Stark shift of 4-hydroxypyrimidine at 150 kV/cm

Treat 4-hydroxypyrimidine (SMILES Oc1ccncn1), with the dihedral N–C–O–H near 0°, as a rigid rotor with principal axes a, b and c, ignoring nuclear spin and any torsion or inversion (whose tunnelling can average away a component of a real dipole). Its calculated dipole (B3LYP/def2-SVPD) is 1.17 D along the a axis and 0.63 D along the b axis. With no angular momentum about the field, a state is a function of the field's direction n = (x, y, z) in the frame (a, b, c). In GHz, with its rounded rotational constants, a coupling of 0.5034 per D·kV/cm and L = −i n×∇ on the unit sphere,

H = 6.17 L_x² + 2.79 L_y² + 1.92 L_z² − 88.3x − 47.6y.

Bound its lowest eigenvalue E, and how well 150 kV/cm orients the dipole. All claims are about this model, not about experiment.

Bounds, including derived ones and any figure marked "at least", are rounded outwards (lower ones down, upper ones up), and the field term's minimum is rounded down. Gaps and percentages come from the printed bounds.

The field term alone gives E ≥ −100.313. To use the kinetic energy, take Barta's bound E ≥ min Hψ/ψ with ψ = exp(k·n). The linear part of this local energy is (4.71k_x − 88.3)x + (8.09k_y − 47.6)y, when k_z = 0, and the rest is −6.17(n×k)_x² − 2.79(n×k)_y² − 1.92(n×k)_z². Cancelling the linear part, with k ≈ (18.7, 5.88, 0), proves E ≥ −1195, worse than before. The better choice k = (3.3, 1.5, 0) has

Hψ/ψ ≈ −72.757x − 35.465y − 4.32x² + 19.008xy − 20.909y² − 44.266z².

Add 44.27(x² + y² + z² − 1), which is zero, and complete the squares:

39.95(x + 0.2379y − 0.9106)² + 21.1(y − 0.4302)² + 0.0044z² − 81.302.

Done in exact fractions, this gives E ≥ −81.31.

From above, k = (3.9, 1.8, 0) has |⟨n⟩| = coth 2|k| − 1/(2|k|) = 0.883595, with |k| = 4.29535, and energy (0.883595/4.29535)(2.355·3.9² + 4.045·1.8² − 88.3·3.9 − 47.6·1.8). Hence E ≤ −78.40.

For a convergent ladder, keep the spherical harmonics up to J, and within the rest replace the field term by its minimum, about −100.313. That lowers H and leaves only shell J + 1 coupled; higher shells lie above 1.92(J + 2)(J + 3) − 100.313. At J = 0 the coupled levels solve E = −88.3²/[3(−95.6 − E)] − 47.6²/[3(−92.2 − E)], the rest of shell 1 lies at −91.4, and the bound is the least of all these.

J | lower | Ritz (upper) | gap/|E| | time
0 | −123 | 0 | 157% | 4 ms
1 | −115 | −55 | 76% | 5 ms
2 | −102 | −71 | 39% | 7 ms
3 | −88 | −76 | 15% | 6 ms
4 | −79.5 | −78.2 | 1.7% | 7 ms
5 | −78.595 | −78.511 | 0.11% | 10 ms
6 | −78.5463 | −78.5411 | 0.0066% | 10 ms
7 | −78.54380 | −78.54355 | 0.00032% | 10 ms
8 | −78.543698 | −78.543688 | 1.3×10⁻⁵% | 20 ms
9 | −78.543695 | −78.543693 | 2.5×10⁻⁶% | 30 ms

So the exponentials miss E by 3.5% from below and 0.18% from above, and the ladder passes them at J = 4 and J = 5. Second-order perturbation theory, −(88.3²/4.71 + 47.6²/8.09)/3 = −645, is too low by at least 560. Harmonic libration about the field, with quanta 19.63 and 26.69, gives half their sum less 100.313, or −77.15, too high by at least 1.3. Taken alone, the dipole along a gives [−69.144, −69.143] and the dipole along b gives [−30.392, −30.391]; their sum is too low by at least 20.

E is concave in the field, and its slope against the relative field is −√(88.3² + 47.6²)⟨cos⟩, for the angle between dipole and field. At 148.5 and 151.5 kV/cm it is at least −77.65686 and −79.43112, against at most −78.54369 midway. So (−77.65686 + 78.54369)/0.01 ≤ √(88.3² + 47.6²)⟨cos⟩ ≤ (−78.54369 + 79.43112)/0.01, and for 4-hydroxypyrimidine ⟨cos⟩ lies in [0.88406, 0.88467]. The last Ritz state has ⟨n⟩ = (0.8, 0.379, 0), uncertified, for a dipole along (0.88, 0.475, 0). The next eigenvalue of this H, 4.71 above E without a field, lies in [−56.40395, −56.40393] by the last row's matrices, which is 22.1397 to 22.1398 above it.

Gaps and ratios use the printed bounds unless stated. Intermediate decimals and uncertified values are each rounded from full precision. The comparisons with E use the table's best bounds, which are tighter than the worked exponentials'.